Two strictly correlated electrons in a dome-shaped cloud with a Gaussian core

In continuous three-dimensional space, two electrons have a density ρ that is the sum of a part ∝ exp(−r²), holding 1.2, and a part ∝ (1 − r²/100) for r < 10, holding 0.8. Pairs at distance d repel with w = 1/d. V is the least mean repulsion of any plan, a joint distribution of the two positions with density ρ.

Bounds on the repulsion are rounded outwards (lower ones down, upper ones up). Gaps come from the printed numbers.

The distance is at most r₁ + r₂, with equality on opposite sides of the centre. Its mean is therefore at most ∫rρ ≈ 1.2·1.128 + 0.8·6.25 ≈ 6.354, and as w is falling and convex, V ≥ w(∫rρ) ≥ 0.157. Placing the second electron at −r₁ gives V ≤ ∫ρ/(4r) ≤ 0.377. Convexity also makes it best to match small radii with large ones, since swapping partners brings two distances closer together whenever one pair has both larger radii. With N(r) the mean number within r, the optimal plan has N(r₁) = t and N(r₂) = 2 − t, for t uniform in (0, 1). The two radii meet at r = 1.58.

To bound its energy, cut t into K equal slices. Since w is convex, a pair's mean repulsion in a slice is at least w at its mean distance (Jensen), and at most the chord of w there, drawn across all distances that the positions' ranges allow (w at the least, if they are unbounded). For K = 5, with the chords from unrounded radii:
t | inner radius | outer radius | mean distance | repulsion ≥ | ≤
0 to 0.2 | 0 to 0.658 | 7.78 to ∞ | 0.479 + 8.60 | 0.1101 | 0.1286
0.2 to 0.4 | 0.658 to 0.884 | 6.43 to 7.78 | 0.775 + 7.11 | 0.1268 | 0.1282
0.4 to 0.6 | 0.884 to 1.09 | 4.89 to 6.43 | 0.9848 + 5.696 | 0.1496 | 0.1524
0.6 to 0.8 | 1.09 to 1.30 | 2.24 to 4.89 | 1.190 + 3.683 | 0.2052 | 0.2255
0.8 to 1 | 1.30 to 1.58 | 1.58 to 2.24 | 1.430 + 1.826 | 0.3071 | 0.3132

Averaging over the slices, with the last upper bound standing for V in gap/V:
K | V ≥ | V ≤ | gap/V | time
1 | 0.157 | 0.634 | 263% | <0.01 s
2 | 0.171 | 0.231 | 33% | <0.01 s
5 | 0.17976 | 0.18958 | 5.4% | 0.01 s
20 | 0.18101 | 0.18182 | 0.45% | 0.03 s
100 | 0.181102 | 0.181154 | 0.029% | 0.2 s
500 | 0.1811056 | 0.1811098 | 0.0023% | 0.8 s

The dual certificate is the Kantorovich potential u, with u′(r) = w′(r + f), where f is the partner's radius, and u(∞) = 0. Then u(r₁) + u(r₂) − w(d) is greatest on the plan, where it equals 0.421, so V = ∫ρu − 0.421. Uncertified values:
r | N(r) | f | w(r + f) | u(r) | u(f)
0.23 | 0.011 | 9.56 | 0.102 | 0.419 | 0.104
0.39 | 0.049 | 9.02 | 0.106 | 0.417 | 0.110
0.59 | 0.151 | 8.13 | 0.115 | 0.414 | 0.121
0.78 | 0.302 | 7.09 | 0.127 | 0.412 | 0.136
0.93 | 0.445 | 6.12 | 0.142 | 0.409 | 0.154
1.1 | 0.615 | 4.75 | 0.171 | 0.405 | 0.187
1.2 | 0.711 | 3.65 | 0.206 | 0.401 | 0.226
1.4 | 0.881 | 1.85 | 0.308 | 0.386 | 0.342
1.7 | 1.062 | 1.479 | 0.315 | 0.357 | 0.379
3.8 | 1.300 | 1.19 | 0.200 | 0.219 | 0.402
6.4 | 1.595 | 0.889 | 0.137 | 0.148 | 0.410
8.1 | 1.844 | 0.596 | 0.115 | 0.122 | 0.414